Glauber dynamics of the Ising ferromagnet on the star lattice 3.12.12

Every site of the star lattice 3.12.12 (each site has 2 triangle bonds and 1 linking bond) has a spin + or −. A configuration's weight has a factor 5/4 per triangle bond with equal spins and 6 per linking bond with equal spins. At rate 1 each site is redrawn given the rest. Bound the generator's least nonzero decay rate Δ, for all large periodic systems whose sides are multiples of 6 cells.

All bounds and ranges are rounded outwards (lower limits down, upper ones up). The percentage width comes from the printed bounds.

Dobrushin's bound. A one-site difference between two coupled copies heals at rate 1. It spreads to a neighbour no faster than its influence, the total variation by which it changes that neighbour's law. So Δ ≥ 1 − Σ influence. Throughout, outside neighbours are treated as independent, even if shared or adjacent, which only adds cases. A site's law, as one neighbour (the partner) changes, with one row for each value of its odds:
other neighbours | odds +:− without the partner | P(+) if the partner is +, − | influence (decimals rounded up)
triangle bond:
triangle +, linking + | 15:2 | 75/83, 6/7 | 27/581
triangle +, linking − | 5:24 | 25/121, 1/7 | 54/847
triangle −, linking + | 24:5 | 6/7, 96/121 | 54/847
triangle −, linking − | 2:15 | 1/7, 8/83 | 27/581
linking bond:
triangle ++ | 25:16 | 75/83, 25/121 | 0.6971
triangle +− | 1:1 | 6/7, 1/7 | 5/7
triangle −− | 16:25 | 96/121, 8/83 | 0.6971
Here 1 − (2·54/847 + 1·5/7) gives Δ ≥ 134/847.

Pairs. Minus the generator is a sum H of projectors hₓ = 1 − (conditional average over site x), which commute unless adjacent, so H² ≥ H + Σ{h,h′} over bonds. Also {h,h′} ≥ −c(h + h′), with c the two sites' maximal correlation given the rest. The largest distinct values:
bond | their odds without each other | joint weights | c²
triangle | 5:24, 5:24 | [[25,96], [96,576]] | 5184²/(121·672·121·672) = 2916/717409
linking | 1:1, 1:1 | [[6,1], [1,6]] | 35²/(7·7·7·7) = 25/49
So the largest c on each bond equals the largest influence, and this gains nothing on Dobrushin.

The coefficient of h may depend on the other sites, which h leaves alone. An exact check shows {h,h′} + ah + a′h′ ≥ 0 with these a, listed by the site's odds without its partner, for partner +, −:
linking bond: 25:16 → 0.701, 0.696; 1:1 → 0.715, 0.715; 16:25 → 0.696, 0.701
triangle bond: 15:2 → 0.062, 0.045; 24:5 → 0.064, 0.064; 5:24 → 0.064, 0.064; 2:15 → 0.045, 0.062
Over its bonds, a site's a add up to 0.701 + 2·0.062 = 0.825 amid triangle ++, linking +; 0.696 + 2·0.064 = 0.824 amid triangle ++, linking −; 0.715 + 0.045 + 0.064 = 0.824 amid triangle +−, linking +; 0.715 + 0.064 + 0.045 = 0.824 amid triangle +−, linking −; 0.696 + 2·0.064 = 0.824 amid triangle −−, linking +; 0.701 + 2·0.062 = 0.825 amid triangle −−, linking −. The largest possible sum is 0.825, so Δ ≥ 0.175.

Clusters. A semidefinite program shares the products in H² among the bonds and the connected sets of k sites, so that each set's Σb{h,h′} + Σah is ≥ 0 for every boundary. Then Δ ≥ 1 − Σa, summed over the sets that contain a site.
k | shapes | boundary cases | Δ ≥ (each a constant) | Δ ≥ (each a depends on the neighbours) | unknowns in the latter | seconds
2 | 2 | 16 | 0.158 | 0.177 | 14 | 0.02
3 | 2 | 44 | 0.173 | 0.1826 | 46 | 0.08
4 | 3 | 82 | 0.1806 | 0.1853 | 76 | 0.4
5 | 3 | 148 | 0.1815 | 0.1857 | 125 | 4
Without the positive products of non-neighbours, k = 5 gives 0.1844.

Upper bound. Δ ≤ ⟨H²⟩/⟨H⟩ for any test function. Take Σεₓuₓ, with u = 1, −1 on +, − and ε of one sign. With dₓ = hₓuₓ, the ratio is 1 + 2Σ_bonds Re(ε*ε′)⟨dd′⟩/Σ_sites |ε|²⟨d²⟩. Each average lies between its extremes over all boundary conditions of a surrounding patch:
patch | ⟨d²⟩ | ⟨dd′⟩ triangle | ⟨dd′⟩ linking | Δ ≤
6 sites (0.01 s) | 0.477 to 0.489 | −0.0265 to −0.0258 | −0.35 to −0.323 | 0.234
10 sites (0.01 s) | 0.479 to 0.487 | −0.0265 to −0.0259 | −0.341 to −0.339 | 0.198
14 sites (0.02 s) | 0.482 to 0.484 | −0.0264 to −0.0261 | −0.341 to −0.339 | 0.1918
20 sites (0.5 s) | 0.4829 to 0.4833 | −0.02631 to −0.02628 | −0.3406 to −0.34 | 0.1878
Per cell, the last is 1 + (−12·0.02628 − 6·0.34)/(6·0.4833). So 0.1857 ≤ Δ ≤ 0.1878, a width of 1.1% of the upper bound.